The order of the low levels of LiHe₂H⁶⁺ (line, R = 1.25 bohr)

Two electrons move in the continuum around fixed nuclei: He(1), Li, H and He(2) lie on a line in that order, with spacing R, where R = 1.25. In atomic units Ĥ = h₁ + h₂ + 1/r₁₂, with h = −∇²/2 − 2/r_He(1) − 3/r_Li − 1/r_H − 2/r_He(2). Energies omit the nuclear repulsion, 2/1.25 + 3/1.25 + 6/1.25 + 2/2.5 + 6/2.5 + 4/3.75 ≈ 13.067. The point group is C∞v, of whose rotations about the z axis only multiples of 45° are used to sort the states. Levels are numbered 1¹Σ⁺, 2¹Σ⁺, … in each sector. How much of their order can be proved?

Bounds are rounded outwards (lower ones down, upper ones up). Gaps come from the printed numbers.

The states of h below −1.55 are counted by the eigenvalues above 1 of its Birman–Schwinger kernel. Expanding that in 2024 Sturmians, with a bound on the rest, shows that eigenvalue number 27 is at most 0.974, so there are only 26: 10×σ + 5×π + 2×δ + φ. Gaussian orbitals |i⟩ approximate those, and 2×π + 3×σ more allow for correlation. Bounds on their residuals prove h ≥ Σ eᵢ|i⟩⟨i| − 1.55(1 − P), where P projects on all 33. These are the main ones used below, with their radius about the centre of charge, their mean inverse distance from each kind of centre (which shows where they sit) and their e:

orbital | √⟨r²⟩ | ⟨1/r_He(1)⟩ | ⟨1/r_Li⟩ | ⟨1/r_H⟩ | ⟨1/r_He(2)⟩ | e
1σ | 0.774 | 0.85 | 2.96 | 0.79 | 0.40 | −7.734
2σ | 1.63 | 1.74 | 0.92 | 0.71 | 0.45 | −5.160
3σ | 1.80 | 0.67 | 0.68 | 1.03 | 1.40 | −4.779
4σ | 1.72 | 0.49 | 0.86 | 1.10 | 1.24 | −3.814
1π | 1.4 | 0.66 | 0.95 | 0.65 | 0.39 | −3.714
5σ | 1.9 | 0.68 | 0.73 | 0.64 | 0.38 | −2.930
2π | 2.0 | 0.52 | 0.57 | 0.66 | 0.55 | −2.828

Without repulsion a configuration has its bare energy, the sum of its e. A state with an electron outside P is only known to lie above −7.734 − 1.55 = −9.284, a ceiling on every bound from these orbitals. Bazley's projection restores part of the repulsion: by Cauchy–Schwarz, 1/r₁₂ is at least the operator that is (Q r₁₂ Q)⁻¹ on a set Q of configurations and 0 elsewhere, so that replacement lowers every level. Here Q holds all 1089 products, and the true Ĥ in the same space gives upper bounds (26 s). Each gap is relative to the level's distance below the one-electron ion at −7.728.

level | leading configuration (uncertified) | its bare energy | lower | upper | gap
1¹Σ⁺ | (1σ)² 96% | −7.734 − 7.734 = −15.468 | −13.920 | −13.765 | 2.6%
1³Σ⁺ | 1σ 2σ 82% | −7.734 − 5.160 = −12.894 | −12.186 | −12.162 | 0.54%
2¹Σ⁺ | 1σ 2σ 56% | −7.734 − 5.160 = −12.894 | −12.117 | −12.086 | 0.71%
2³Σ⁺ | 1σ 3σ 81% | −7.734 − 4.779 = −12.513 | −11.960 | −11.934 | 0.62%
3¹Σ⁺ | 1σ 3σ 52% | −7.734 − 4.779 = −12.513 | −11.842 | −11.756 | 2.1%
3³Σ⁺ | 1σ 4σ 96% | −7.734 − 3.814 = −11.548 | −10.922 | −10.892 | 0.95%
4¹Σ⁺ | 1σ 4σ 90% | −7.734 − 3.814 = −11.548 | −10.809 | −10.730 | 2.6%
1³Π | 1σ 1π 97% | −7.734 − 3.714 = −11.448 | −10.688 | −10.661 | 0.92%
1¹Π | 1σ 1π 93% | −7.734 − 3.714 = −11.448 | −10.604 | −10.553 | 1.8%
4³Σ⁺ | 1σ 5σ 95% | −7.734 − 2.930 = −10.664 | −10.075 | −10.041 | 1.5%
5¹Σ⁺ | 1σ 5σ 90% | −7.734 − 2.930 = −10.664 | −10.054 | −10.010 | 1.9%
2³Π | 1σ 2π 95% | −7.734 − 2.828 = −10.562 | −10.043 | −10.022 | 0.92%
2¹Π | 1σ 2π 94% | −7.734 − 2.828 = −10.562 | −10.032 | −10.006 | 1.1%

The same calculation puts every other level at −9.674 or above, so exactly 5·1 + 2·2 + 4·3 + 2·6 = 33 states lie lower, counting each level's spin and spatial degeneracy. The proved order is 1¹Σ⁺ < 1³Σ⁺ < 2¹Σ⁺ < 2³Σ⁺ < 3¹Σ⁺ < 3³Σ⁺ < 4¹Σ⁺ < 1³Π < 1¹Π < {4³Σ⁺, 5¹Σ⁺, 2³Π, 2¹Π}, with chains of overlapping enclosures in braces. Within braces, 4³Σ⁺ lies below 2¹Π.

Separate Temple–Lehmann bounds with correlated Gaussians narrow 1¹Σ⁺ to [−13.7777828, −13.7777123], 1³Σ⁺ to [−12.16743, −12.16402], 2¹Σ⁺ to [−12.08975, −12.08920], 3¹Σ⁺ to [−11.76784, −11.76704] and 1³Π to [−10.66588, −10.66452].

Where one configuration makes up at least half of both a triplet and a singlet of the same symmetry, the best of these enclosures test Hund's rule. The means are those of the pure configuration in each spin:

configuration | levels | ⟨r₁₂⟩ | ⟨1/r₁₂⟩ | singlet − triplet | lower level
1σ 2σ | 1³Σ⁺, 2¹Σ⁺ | 1.48, 1.32 | 0.780, 0.983 | [0.07427, 0.07823] | triplet
1σ 3σ | 2³Σ⁺, 3¹Σ⁺ | 2.07, 2.04 | 0.558, 0.656 | [0.16616, 0.19296] | triplet
1σ 4σ | 3³Σ⁺, 4¹Σ⁺ | 1.94, 1.89 | 0.648, 0.811 | [0.083, 0.192] | triplet
1σ 1π | 1³Π, 1¹Π | 1.44, 1.31 | 0.823, 0.992 | [0.06052, 0.11288] | triplet
1σ 5σ | 4³Σ⁺, 5¹Σ⁺ | 1.81, 1.79 | 0.648, 0.712 | [−0.013, 0.065] | undecided
1σ 2π | 2³Π, 2¹Π | 2.08, 2.07 | 0.558, 0.576 | [−0.010, 0.037] | undecided